The 3dπ level of SiF²²⁺ at R = 1.5 bohr

An electron in ℝ³ has H = −½Δ − 14/r_A − 9/r_B in atomic units, with A and B fixed 1.5 apart. In ξ = (r_A+r_B)/1.5 and η = (r_B−r_A)/1.5, 3dπ has axial angular momentum m = 1, no node in ξ and one node in η. We enclose the 3dπ eigenvalue E.

Bounds are rounded outwards (lower ones down, upper ones up). Gaps and percentages come from the printed numbers, unless stated otherwise.

At R = 0 the level is the 3d state of charge 23, at −529/18. 2pπ and 3dπ never cross, so at large R they end at −49/2 (n = 2 on A) and −98/9 (n = 3 on A), 3dπ with parabolic numbers n₁ = 0, n₂ = 1.

With E = −(8/9)p², 2r_Ar_B(H−E) splits into
X = −∂(ξ²−1)∂ + 1/(ξ²−1) + p²(ξ²−1) − 34.5ξ on ξ > 1 and Y = −∂(1−η²)∂ + 1/(1−η²) + p²(1−η²) − 7.5η on |η| < 1.
Let α be X's lowest eigenvalue, and β Y's second. Both grow with p, and they cancel at the p of 3dπ. So any p and λ with α ≥ λ ≥ −β prove E ≥ −(8/9)p², and the reverse inequalities prove the reverse.

For a lower bound take p = 4.74 and λ = −21.5, and put ν = 34.5/2p = 575/158 and x = 9.48(ξ−1). Expand in Laguerre functions, f = √x e^(−x/2) Σ cₖLₖ⁽¹⁾(x), whose squared norms go as the binomials C(k+1,1). X is the diagonal 18.96(k+1) − ν(ν−1) − 34.5, plus D†D with D = x d/dx + x/2 − 417/158, minus 4.74/(x+18.96). D†D is a sum of squares that link neighbouring k. The last term is −1/4 plus more squares, since f²x/(x+18.96) is the minimum of (f−d)² + xd²/18.96 over a second series d with coefficients dₖ. Dropping the squares that reach k ≥ 2 can only lower X + 21.5. It leaves a diagonal tail ≥ 34.0 and this form, exact in the proof and rounded here:
−3.895c₀² + 30.13c₁² + (2.139c₀ + 2c₁)² + 0.25(c₀ − d₀)² + 0.5(c₁ − d₁)² + 0.02637(d₀ − d₁)².
Gaussian elimination, here and below on the exact form, gives the pivots 0.276 (d₀), 0.705 (c₀), 0.523 (d₁), 8.44 (c₁). Each negative one counts an eigenvalue under λ, and with no negative pivot, α ≥ −21.5.

On series Σ (2l+1)uₗPₗ⁽¹⁾(η) of associated Legendre functions, Y − 21.5 has the form Σ C(l+1,2)[(2l+1)(l²+l−29)uₗ² + 7.5(l+2)(uₗ−uₗ₊₁)² + 22.4676(l+2)(l+3)(uₗ−uₗ₊₂)²/(2l+3)]. Dropping the squares that reach l ≥ 8 leaves a tail ≥ 43 and this symmetric 7×7 band matrix:
l | diagonal | to l+1 | to l+2 | pivot
1 | −4.578 | −22.5 | −53.92 | −4.58
2 | −39.92 | −90 | −192.6 | 70.7
3 | 104.3 | −225 | −449.4 | 306
4 | 915.4 | −450 | −857.9 | 183
5 | 3304 | −787.5 | −1452 | 2609
6 | 6454 | −1260 | – | 1917
7 | 14052 | – | – | 11348
With one negative pivot, β ≥ 21.5 and E ≥ −(8/9)(4.74)² ≥ −19.98.

For an upper bound keep every square, but set the coefficients with k ≥ 2 or l ≥ 8 to zero, which can only raise α and β. At p = 4.7, λ = −21.5 and ν = 345/94, X + 21.5 gives
−4.250c₀² + 29.10c₁² + (2.170c₀ + 2c₁)² + 2(1.170c₁)² + 0.25(c₀ − d₀)² + 0.5(c₁ − d₁)² + 0.02660(d₀ − d₁)² + 0.07979d₁²,
which is about −0.73 at (d₀, c₀, d₁, c₁) = (6, 7, 0, −1), so α < −21.5. Y − 21.5 gives Σ C(l+1,2)[(2l+1)(l²+l−29)uₗ² + 7.5(l+2)(uₗ−uₗ₊₁)² + 22.09(l+2)(l+3)(uₗ−uₗ₊₂)²/(2l+3)]:
l | diagonal | to l+1 | to l+2 | pivot
1 | −5.484 | −22.5 | −53.02 | −5.48
2 | −43.16 | −90 | −189.3 | 49.2
3 | 95.82 | −225 | −441.8 | 278
4 | 897.8 | −450 | −843.4 | −86.8
5 | 3272 | −787.5 | −1427 | 2576
6 | 8667 | −1260 | – | 16754
7 | 19192 | – | – | 18257
With 2 negative pivots, β < 21.5 and E < −19.63.

Keeping N Laguerre and L Legendre terms, and tuning p, gives these bounds on E. The spreads are the distances between the two bounds on α, and on β, at the true p.
N | L | α spread | β spread | lower | upper | gap/(−E) | time
0 | 0 | – | – | −79.3 | none | – | 8 ms
2 | 3 | 0.04 | 12 | −41.0 | −19.0 | 111% | 10 ms
2 | 5 | 0.04 | 2 | −21.0 | −19.7 | 6.6% | 9 ms
2 | 7 | 0.04 | 0.03 | −19.812 | −19.758 | 0.27% | 9 ms
3 | 9 | 4×10⁻⁶ | 0.0002 | −19.76444 | −19.76425 | 0.00096% | 10 ms
3 | 11 | 4×10⁻⁶ | 8×10⁻⁷ | −19.7642665 | −19.7642631 | 1.7×10⁻⁵% | 20 ms
4 | 13 | 7×10⁻⁹ | 1×10⁻⁹ | −19.7642636559 | −19.7642636495 | 3.2×10⁻⁸% | 10 ms
The first row, with no squares, solves 4p + 17.25/p − 297.5625/p² = 36.25. With long cuts but one whole group of squares omitted, the bound is −53.0 without p²(1−η²) (168% too low), −32.1 without 7.5(1−η) (62% too low), −22.4 without D†D (13% too low) and −19.785 without the differences of the dₖ (0.10% too low).

Uncertified, the eigenfunctions of X and Y for 3dπ have ⟨ξ⟩ = 1.269, ⟨ξ²⟩ = 1.644, ⟨η⟩ = −0.497 and ⟨η²⟩ = 0.432. So ⟨1/r_A⟩ = (4/3)(1.269 − 0.497)/(1.644 − 0.432) = 0.849, ⟨1/r_B⟩ = (4/3)(1.269 + 0.497)/(1.644 − 0.432) = 1.94. Their unrounded values give ⟨−½Δ⟩ = 9.60 and, by the virial theorem, dE/dR = 6.8.

Changing the number of ξ nodes from 0, cuts that reach a gap of 0.01% before rounding give:
level | ξ, η nodes | p | N | L | E
3dπ | 0, 1 | 4.7 | 3 | 8 | [−19.765, −19.764]
4dπ | 1, 1 | 3.7 | 4 | 8 | [−12.059, −12.058]
5dπ | 2, 1 | 3.0 | 5 | 7 | [−8.2009, −8.2002]
6dπ | 3, 1 | 2.6 | 6 | 7 | [−5.9344, −5.9342]
7dπ | 4, 1 | 2.2 | 8 | 7 | [−4.4907, −4.4906]
Written as −529/(2(n−δ)²), their midpoints have the quantum defects δ ≈ −0.658, −0.683, −0.679, −0.676 and −0.675.